18 free fermions in a dodecomino

· A · · ·
· B C · ·
D E F G ·
H I J K L

A to L are unit squares. Spinless fermions fill the lowest 18 levels λₙ of the continuum −∇² in their union, which has hard walls. Bound each level and the total energy. How evenly do they spread?

Bounds are rounded outwards (lower ones down, upper ones up). Gaps and percentages come from the printed bounds.

With area 12, the Li–Yau bound on the sum is 2π×18²/12 ≥ 169.6. Cutting the region into rectangles, and freeing each side that isn't entirely wall, lowers every level. A rectangle's levels are π² times the sum of (half-waves/length)² along x and y:

piece | size | hard on | levels/π²
A | 1×1 | left, right, top | 1 + (1/2)² = 5/4; too high: 1 + (3/2)² = 13/4
BC | 2×1 | left, right | (1/2)² + 0 = 1/4; 1 + 0 = 1; (1/2)² + 1 = 5/4; too high: 1 + 1 = 2
DEFGHIJK | 4×2 | left, bottom | (1/8)² + (1/4)² = 5/64; (3/8)² + (1/4)² = 13/64; (5/8)² + (1/4)² = 29/64; (1/8)² + (3/4)² = 37/64; (3/8)² + (3/4)² = 45/64; (7/8)² + (1/4)² = 53/64; (5/8)² + (3/4)² = 61/64; (7/8)² + (3/4)² = 85/64; (9/8)² + (1/4)² = 85/64; (1/8)² + (5/4)² = 101/64; (3/8)² + (5/4)² = 109/64; (9/8)² + (3/4)² = 117/64; (5/8)² + (5/4)² = 125/64; (11/8)² + (1/4)² = 125/64; too high: (7/8)² + (5/4)² = 149/64
L | 1×1 | right, bottom, top | (1/2)² + 1 = 5/4; too high: (3/2)² + 1 = 13/4

Hard partitions raise every level:

piece | size | levels/π²
A, L | 1×1 | 1 + 1 = 2; too high: 1 + 2² = 5
BC | 2×1 | (1/2)² + 1 = 5/4; 1 + 1 = 2; too high: (3/2)² + 1 = 13/4
DEFGHIJK | 4×2 | (1/4)² + (1/2)² = 5/16; (1/2)² + (1/2)² = 1/2; (3/4)² + (1/2)² = 13/16; (1/4)² + 1 = 17/16; (1/2)² + 1 = 5/4; 1 + (1/2)² = 5/4; (3/4)² + 1 = 25/16; (5/4)² + (1/2)² = 29/16; 1 + 1 = 2; (1/4)² + (3/2)² = 37/16; (1/2)² + (3/2)² = 5/2; (3/2)² + (1/2)² = 5/2; (5/4)² + 1 = 41/16; (3/4)² + (3/2)² = 45/16; too high: 1 + (3/2)² = 13/4

Crouzeix–Raviart levels μₙ on triangles of diameter at most h give 1/λₙ ≤ 1/μₙ + (0.1893h)² (Liu). This proves λ₂₁ ≥ 28.3, which lets the Lehmann–Goerisch method turn 20 piecewise polynomial Ritz functions into lower bounds. Level by level, there are four lower bounds and two upper ones:

n | ≥ cut | ≥ enclosing 5×4 box | ≥ Liu | ≥ Lehmann | ≤ Ritz | ≤ partitioned
1 | 0.77 | 1.01 | 2.24 | 2.2610 | 2.2611 | 3.09
2 | 2.00 | 2.19 | 4.55 | 4.5915 | 4.5916 | 4.94
3 | 2.46 | 2.86 | 5.44 | 5.4873 | 5.4874 | 8.02
4 | 4.47 | 4.04 | 7.66 | 7.7470 | 7.7471 | 10.49
5 | 5.70 | 4.16 | 9.53 | 9.6629 | 9.6630 | 12.34
6 | 6.93 | 5.94 | 10.20 | 10.3425 | 10.3427 | 12.34
7 | 8.17 | 6.02 | 11.48 | 11.6530 | 11.6531 | 12.34
8 | 9.40 | 6.93 | 12.45 | 12.5937 | 12.5939 | 15.43
9 | 9.86 | 7.13 | 13.89 | 14.0826 | 14.0828 | 17.89
10 | 12.33 | 8.78 | 14.76 | 14.9928 | 14.9929 | 19.74
11 | 12.33 | 9.10 | 16.08 | 16.3489 | 16.3491 | 19.74
12 | 12.33 | 10.26 | 17.49 | 17.7787 | 17.7790 | 19.74
13 | 13.10 | 10.48 | 18.89 | 19.2224 | 19.2231 | 19.74
14 | 13.10 | 11.44 | 19.35 | 19.7391 | 19.7393 | 22.83
15 | 15.57 | 11.86 | 21.92 | 22.4327 | 22.4337 | 24.68
16 | 16.80 | 12.33 | 22.57 | 23.0825 | 23.0849 | 24.68
17 | 18.04 | 13.42 | 23.50 | 23.9994 | 24.0046 | 25.30
18 | 19.27 | 14.82 | 24.98 | 25.5520 | 25.5598 | 27.76

Below, bracketing sums the cut and partitioned columns, and the finer Liu row and the last row sum theirs. The other rows are separate runs. Rows with a polynomial degree use Lehmann–Goerisch and Ritz, on meshes that are plain or graded towards the re-entrant corners. Liu's totals are compared with the last upper bound.

method | size | total ≥ | total ≤ | gap/upper | time
bracketing | 4 and 4 pieces | 182 | 302 | 40% | –
Liu, h = 0.50 | 270 edges | 206.1 | – | 21% | 30 ms
Liu, h = 0.13 | 4536 edges | 256.9 | – | 1.8% | 0.5 s
degree 2 | 79 functions | no bound, as Ritz value 20 is 33.04 | 291.7 | – | 7 ms
degree 3 | 190 functions | 229 | 264 | 13% | 20 ms
degree 3, graded | 598 functions | 252 | 263 | 4.2% | 50 ms
degree 5, graded | 2876 functions | 261.570 | 261.590 | 0.0076% | 0.2 s

A uniform gas would have 1.50 particles per unit area. The trial determinant has these densities, uncertified:

   · 1.04    ·    ·    ·
   · 1.52 1.25    ·    ·
1.38 2.08 2.08 1.30    ·
1.38 1.73 1.69 1.53 1.02